He₂³⁺ at a bond length of 2.5 in a trap, lowest σu state: a lower bound from the local energy, built term by term

An electron moves around two fixed nuclei on the z axis: A, of charge 2, at z = −1.25, and B, of charge 2, at z = 1.25. Its distances are a from A, b from B and r from the origin. A harmonic trap of frequency 4 is centred on the origin. E is the lowest level with angular momentum 0 about the z axis that is odd in z. In atomic units, without the constant Coulomb energy between A and B,
  H = −∇²/2 + V, with V = −2/a − 2/b + 8r².
A large variational calculation gives E ≈ 6.15444 (computed). The task is to prove a lower bound without a basis set.

Use the prolate spheroidal coordinates λ = 2(a + b)/5 and μ = 2(a − b)/5, and let p = λ² − μ², so that λ ≥ 1, −1 ≤ μ ≤ 1 and V = 25(−1 + λ² + μ²)/2 − 16λ/(5p). The lowest state is unique and has no nodes beyond those that its symmetry forces, so it is χ times a function of λ and μ that is even in μ, where χ = z. As ∇²χ = 0, ∇²(χf) = χΔf, where Δf = ∇²f + 2∇χ·∇f/χ. Then
  |∇λ|² = 16(λ² − 1)/(25p), |∇μ|² = 16(1 − μ²)/(25p), ∇λ·∇μ = 0, Δλ = 64λ/(25p) − 32/(25λp), Δμ = 32/(25μp) − 64μ/(25p).

The local energy of φ = χ exp(−S) is
  W = Hφ/φ = V + ΔS/2 − |∇S|²/2.
For any state ψ of this form, integration by parts gives ⟨ψ|H − W|ψ⟩ = ∫|∇ψ − ψ∇φ/φ|²/2 ≥ 0, so E ≥ inf W (Barta's inequality). Here S must be finite inside the region. It may have cusps, but no kink across a surface, which would add a delta function to W. W is concave in the coefficients of S, so optimizing them is a convex problem with one constraint for each configuration, and only a few constraints are active. Adding a multiple of f to S changes W at the rate Δf/2 − ∇S·∇f. It can raise the best bound by at most its coefficient times the sum of these rates, weighted by the active constraints' Lagrange multipliers. Limits are for ε → 0⁺. Where W diverges, the constraint is that its leading coefficient is not negative, and the rates are those of that coefficient. The rates use the printed coefficients. Multipliers and optimized values are only computed. The multipliers add up to 1, apart from those where W diverges, and negligible ones are left out. “Proved” means that W ≥ the bound, with its denominators cleared, was verified rigorously for all configurations by Bernstein subdivision. Proved bounds are rounded down, and the gaps and their percentages come from the bounds and E as printed.

Start with S = αλ, for which
  W = −16α/(25λp) − 8α²(λ² − 1)/(25p) + 25(−1 + λ² + μ²)/2 + 16(2α − 5)λ/(25p).
With α = 8, E ≥ 1.6 is proved, which leaves a gap of 4.6 to the computed E.
At the optimum, the active constraint is:
  (1) λ = 1.074, μ = 0 (in the midplane): multiplier 1
Constraint (1) lies on μ = 0, where
  W = −16α/(25λ³) − 8α²(λ² − 1)/(25λ²) + 16(2α − 5)/(25λ) + 25(λ² − 1)/2.

Each new term comes from a scan of simple ones, with constants sized from the variational wave function. Every candidate in turn is added, with all the coefficients roughly optimized, and one is picked by how much of the gap it closes, with a penalty for a long Δf. The other candidates shown are sampled afterwards, favouring those that gain, but leaving out any that beat it or nearly tie. Pairs of the candidates shown are tried too, though some may be skipped. A pair is kept only if it looks clearly better than those tried that include the term picked and have no tiny coefficient. The search also tries dropping a term that it added earlier, or changing any constant in it. These tries are reported only when they are adopted.

Round 1. About 35 candidates are tried for a term βf, including these:
  f = ln(λ), Δf = 16(3 − 1/λ²)/(25p).
  f = 1/(4 + μ) + 1/(4 − μ), Δf = −256(48 − 79μ² + μ⁴)/(25(λ² − μ²)(μ² − 16)³).
  f = μ²/(1 + μ²), Δf = 32(3 − 6μ² − μ⁴)/(25(1 + μ²)³(λ² − μ²)).
  f = λ/(1 + λ), Δf = −32(1 − λ − λ²)/(25λ(1 + λ)²(λ² − μ²)).
With all the coefficients optimized again:
  f | rate at (1) | best β | bound
  ln(λ) | −0.043 | −5.4 | 1.8
  1/(4 + μ) + 1/(4 − μ) | 0.052 | 30 | 3.2
  μ²/(1 + μ²) | 1.7 | 3.1 | 5.1
  λ/(1 + λ) | −0.011 | −21 | 1.8
Keep μ²/(1 + μ²), so that S = αλ + βμ²/(1 + μ²).
With β = 3 and α = 7, E ≥ 5.12 is proved, which leaves a gap of 1.0.
At the optimum, the active constraint is:
  (1) λ = 1.084, μ = 0.46 (0.78 from B): multiplier 1

Round 2. About 35 candidates are tried for a term γf, including these:
  f = μ⁴/λ, Δf = 32(2μ²/λ − 3μ⁴/λ)/(5p).
  f = λμ⁴, Δf = 32(10λμ² − μ⁴/λ − 12λμ⁴)/(25p).
  f = 1/λ², Δf = −32(1/λ⁴ + 1/λ²)/(25p).
  f = ln(λ).
  f = 1/λ, Δf = −32/(25λp).
  f = μ²/(0.3 + λ), Δf = (32(3 − 5μ²)/(0.3 + λ) + 32μ²/(λ(0.3 + λ)²) − 64λμ²/(0.3 + λ)² + 32μ²(λ² − 1)/(0.3 + λ)³)/(25p).
The rates are left out, because not all their weighted sums are reliable.
With all the coefficients optimized again:
  f | best γ | bound
  μ⁴/λ | 0.035 | 5.15
  λμ⁴ | 0.027 | 5.15
  1/λ² | 1.1 | 5.39
  ln(λ) | −6.1 | 5.42
  1/λ | 3.2 | 5.40
  μ²/(0.3 + λ) | 0.15 | 5.17
Some of their pairs, including the one that looked best, as γf + δg:
  f | g | best γ, δ | bound
  ln(λ) | μ²/(0.3 + λ) | −6.2, 0.27 | 5.49
  μ⁴/λ | ln(λ) | 0.082, −6.2 | 5.46
  1/λ | μ²/(0.3 + λ) | 3.2, 0.26 | 5.47
  μ⁴/λ | μ²/(0.3 + λ) | −1.3, 4.5 | 5.60
Keep μ⁴/λ and μ²/(0.3 + λ), so that S = αλ + βμ²/(1 + μ²) + γμ⁴/λ + δμ²/(0.3 + λ).
With δ = 4.5, γ = −1.33, β = −0.6 and α = 7.65, E ≥ 5.59 is proved, which leaves a gap of 0.56.
At the optimum, the active constraints are:
  (1) λ = 1.078, μ = 0.52 (0.70 from B): multiplier 0.797
  (2) λ = 1.17, μ = 0 (in the midplane): multiplier 0.2
  (3) λ = 1.01, μ = 1 (on the axis, 0.013 from B): multiplier 0.003
Constraint (3) lies on μ = 1, where
  W = 16γ/(25λ³) + 25λ²/2 − 32δ/(25(0.3 + λ)(λ² − 1)) + 16δ/(25λ(0.3 + λ)²(λ² − 1)) − 32δλ/(25(0.3 + λ)²(λ² − 1)) + 16δ/(25(0.3 + λ)³) + 16γ/(25λ³(λ² − 1)) − 16(α + 6γ)/(25λ(λ² − 1)) − 8β/(25(λ² − 1)) + 16(2α − 5)λ/(25(λ² − 1)) − 8(γ/λ² − α + δ/(0.3 + λ)²)²/25.

Round 3. About 30 candidates are tried for a term ηf, including these:
  f = ln(λ² + μ²), Δf = 32(2 + 3λ² + 3μ²)/(25(λ² + μ²)²).
  f = ln(0.3 + λ), Δf = (−32/(λ(0.3 + λ)) + 64λ/(0.3 + λ) − 16(λ² − 1)/(0.3 + λ)²)/(25p).
  f = μ⁴/λ², Δf = 32(10μ²/λ² − μ⁴/λ⁴ − 15μ⁴/λ²)/(25p).
  f = λμ⁴.
  f = μ²/(0.1 + μ²), Δf = (32(3 − 5μ²)/(0.1 + μ²) + 32(9μ⁴ − 7μ²)/(0.1 + μ²)² + 128(μ⁴ − μ⁶)/(0.1 + μ²)³)/(25p).
  f = ln(1 + λ²μ²), Δf = 32(3 + λ²μ²)/(25(1 + λ²μ²)²).
  f = μ⁶, Δf = 96(7μ⁴ − 9μ⁶)/(25p).
With all the coefficients optimized again:
  f | rates at (1), (2), (3) | weighted sum | best η | bound
  ln(λ² + μ²) | −0.16, −0.17, −2.8 | −0.17 | −2.6 | 5.93
  ln(0.3 + λ) | 0.010, −0.47, 22 | −0.020 | −6.0 | 5.70
  μ⁴/λ² | 0.46, 0, −180 | −0.17 | −0.47 | 5.62
  λμ⁴ | 0.57, 0, −100 | 0.15 | 0.30 | 5.64
  μ²/(0.1 + μ²) | −1.2, 14, −5.3 | 1.8 | 0.0099 | 5.61
  ln(1 + λ²μ²) | −0.25, 1.9, −3.4 | 0.17 | 1.1 | 5.73
  μ⁶ | 0.44, 0, −190 | −0.22 | −0.60 | 5.67
Keep ln(λ² + μ²), so that S = αλ + βμ²/(1 + μ²) + γμ⁴/λ + δμ²/(0.3 + λ) + η ln(λ² + μ²).
With η = −2.6, δ = 7.5, γ = −1.74, β = −0.72 and α = 12.1, E ≥ 5.91 is proved, which leaves a gap of 0.24.
At the optimum, the active constraints are:
  (1) λ = 1.092, μ = 0.58 (0.64 from B): multiplier 0.73
  (2) λ = 1, μ = 0 (between A and B, in the midplane): W = 0.64α + 1.92β + 96δ/65 + 3.2η − 3.2, multiplier 0.15
  (3) λ = 1.12, μ = 0 (in the midplane): multiplier 0.1
  (4) λ = 1.08, μ = 1 (on the axis, 0.10 from B): multiplier 0.02

Round 4. Try other constants in the term μ²/(1 + μ²), written as μ²/(k + μ²):
  k = 0.2: 5.889
  k = 0.5: 5.888
  k = 3: 5.972
  k = 5: 5.958
Keep k = 3, so that S = αλ + βμ²/(3 + μ²) + γμ⁴/λ + δμ²/(0.3 + λ) + η ln(λ² + μ²).
With η = −3.5, δ = 10, γ = −2.11, β = −5.1 and α = 13.86, E ≥ 5.964 is proved, which leaves a gap of 0.19.
At the optimum, the active constraints are:
  (1) λ = 1.128, μ = 0.5 (0.79 from B): multiplier 0.71
  (2) λ = 1, μ = 0 (between A and B, in the midplane): W = 0.64α + 0.64β + 96δ/65 + 3.2η − 3.2, multiplier 0.17
  (3) λ = 1, μ = 0.68 (between A and B, 0.40 from B): multiplier 0.12
  (4) λ = 1 + ε, μ = 1 (at B): εW → 8α/25 − 3β/25 − 8γ/5 − 576δ/845 − 8/5, multiplier 0.15

Round 5. About 16 candidates are tried for a term ζf, including these:
  f = 1/(1.3 + μ) + 1/(1.3 − μ), Δf = −33280(507 − 745μ² + 100μ⁴)/((100μ² − 169)³(λ² − μ²)).
  f = μ⁴, Δf = 64(5μ² − 7μ⁴)/(25p).
  f = ln(1.3 − μ²), Δf = (32(5μ² − 3)/(1.3 − μ²) + 64(μ⁴ − μ²)/(1.3 − μ²)²)/(25p).
  f = μ²/(0.1 + μ²).
With all the coefficients optimized again:
  f | rates at (1), (2), (3), (4) | weighted sum | best ζ | bound
  1/(1.3 + μ) + 1/(1.3 − μ) | 0.417, 1.75, −1.15, −3.50 | −0.069 | −0.051 | 5.974
  μ⁴ | 0.47, 0, −0.33, −1.3 | 0.099 | 0.26 | 5.987
  ln(1.3 − μ²) | −0.219, −1.48, 1.11, 2.13 | 0.046 | 0.072 | 5.975
  μ²/(0.1 + μ²) | −1.1, 19, −1.2, −0.053 | 2.3 | 0.029 | 6.005
Keep μ²/(0.1 + μ²), so that S = αλ + βμ²/(3 + μ²) + γμ⁴/λ + δμ²/(0.3 + λ) + η ln(λ² + μ²) + ζμ²/(0.1 + μ²).
With ζ = 0.03, η = −4, δ = 10.4, γ = −2.14, β = −4.83 and α = 14.65, E ≥ 6.001 is proved, which leaves a gap of 0.15.

So far, S = 14.65λ − 4.83μ²/(3 + μ²) − 2.14μ⁴/λ + 10.4μ²/(0.3 + λ) − 4 ln(λ² + μ²) + 0.03μ²/(0.1 + μ²)
gives E ≥ 6.001. The gap is 3.4% of the first one. Optimized, all the terms give 6.005, and leaving out one that was added earlier would give:
  without μ²/(3 + μ²): 5.89
  without μ⁴/λ: 5.28
  without μ²/(0.3 + λ): 5.47
  without ln(λ² + μ²): 5.56

The search went further. Those steps are left out, as each gained little or was not proved, but they did lead to a better bound. The best one proved is E ≥ 6.044, which leaves a gap of 0.11, and comes from
  S = 13.93λ − 4.28μ²/(3 + μ²) − 2.07μ⁴/λ + 9.8μ²/(0.3 + λ) − 3.6 ln(λ² + μ²) + 0.04μ²/(0.1 + μ²) + 0.3λμ⁴ + 0.2 ln(1.3 − μ²).